Ground state of a quantum graph with one independent loop and six Dirichlet ends

The wires are AB, BC, BD, CF, DE, DJ, FG, FH, HI, HJ, CO, DO, FO, GO, GO, JO of length 1. On each, the Hamiltonian is −d²/dx². At an end marked O, ψ = 0. At the vertices A to J, ψ is continuous and its outgoing slopes add up to zero. Bound the lowest level λ₁.

Bounds are rounded outwards (lower ones down, upper ones up), and the tabulated energies are rounded up. Gaps come from the printed bounds.

The total length is 16, and cutting AB, DE or HI would isolate a part from O, so rearrangement onto an interval with one free end gives λ₁ ≥ π²/1024 ≥ 0.00963.

The torsion function w solves −w″ = 1. Its vertex values, named after the vertices, obey Σ(own − neighbour's)/ℓ = Σℓ/2, summed over a vertex's wires, of lengths ℓ:

2A − 2B = 1
−2A + 6B − 2C − 2D = 3
−2B + 6C − 2F = 3
−B + 4D − E − J = 2
−2D + 2E = 1
−C + 4F − G − H = 2
−2F + 6G = 3
−2F + 6H − 2I − 2J = 3
−2H + 2I = 1
−2D − 2H + 6J = 3

So (A, B, C, D, E, F, G, H, I, J) = (823, 726, 489, 575, 672, 450, 247, 676, 773, 514)/194.

wire | ℓ | w, with x from the first end | maximum | ∫w | ∫w²
AB | 1 | 823/194 − x²/2 | 4.242 at A | 4.076 | 16.63
BC | 1 | 363/97 − 70x/97 − x²/2 | 3.742 at B | 3.215 | 10.46
BD | 1 | 363/97 − 27x/97 − x²/2 | 3.742 at B | 3.436 | 11.86
CF | 1 | 489/194 + 29x/97 − x²/2 | 2.565 at x = 29/97 | 2.503 | 6.27
DE | 1 | 575/194 + x − x²/2 | 3.464 at E | 3.297 | 10.89
DJ | 1 | 575/194 + 18x/97 − x²/2 | 2.981 at x = 18/97 | 2.890 | 8.36
FG | 1 | 225/97 − 53x/97 − x²/2 | 2.320 at F | 1.880 | 3.63
FH | 1 | 225/97 + 323x/194 − x²/2 | 3.485 at H | 2.985 | 9.03
HI | 1 | 338/97 + x − x²/2 | 3.985 at I | 3.818 | 14.60
HJ | 1 | 338/97 − 65x/194 − x²/2 | 3.485 at H | 3.150 | 9.98
CO | 1 | 489/194 − 196x/97 − x²/2 | 2.521 at C | 1.344 | 2.34
DO | 1 | 575/194 − 239x/97 − x²/2 | 2.964 at D | 1.565 | 3.18
FO | 1 | 225/97 − 353x/194 − x²/2 | 2.320 at F | 1.243 | 2.00
GO | 1 | 247/194 − 75x/97 − x²/2 | 1.273 at G | 0.720 | 0.65
GO | 1 | 247/194 − 75x/97 − x²/2 | 1.273 at G | 0.720 | 0.65
JO | 1 | 257/97 − 417x/194 − x²/2 | 2.649 at J | 1.408 | 2.57

For a positive function, the least value of −w″/w is a lower bound (Barta), so λ₁ ≥ 1/max w ≥ 0.2357. As a trial state, w gives λ₁ ≤ ∫w/∫w² ≈ 38.25/113.1, at most 0.3382.

Grounding one more vertex (ψ = 0 there) gives a lowest level of at most λ₂. The new torsion function peaks at 3.660 for A, 3.349 for B, 3.328 for C, 25/8 for D, 51/14 for E, 7/2 for F, 4.103 for G, 3.619 for H, 3.930 for I and 3.439 for J. With D grounded it has A = 19/8, B = 15/8, C = 7/4, E = 1/2, F = 15/8, G = 9/8, H = 21/8, I = 25/8, J = 11/8 and peaks at I, so Barta gives λ₂ ≥ 0.320.

The energy of w is 38.25/113.1 ≈ 0.3382, and its variance is 16/113.1 − 0.3382² ≈ 0.0271. Temple's inequality needs λ₂ above that energy, so 0.32 is of no use with w. Each further step solves −v″ = w and replaces w by v. The table gives its energy and variance, and Temple's bound both with λ₂ ≥ 0.32 and with λ₂ ≥ 0.632, which an exact count of levels proves.

step | upper | variance | lower, with 0.32 | with 0.632 | smaller gap/upper | time so far
1 | 0.3382 | 0.0271 | no bound | 0.2459 | 27% | <1 ms
2 | 0.32831 | 0.00054 | no bound | 0.3265 | 0.55% | 2 ms
3 | 0.32776 | 4.3×10⁻⁵ | no bound | 0.32761 | 0.046% | 4 ms
4 | 0.3276827 | 7.3×10⁻⁶ | no bound | 0.327658 | 0.0075% | 6 ms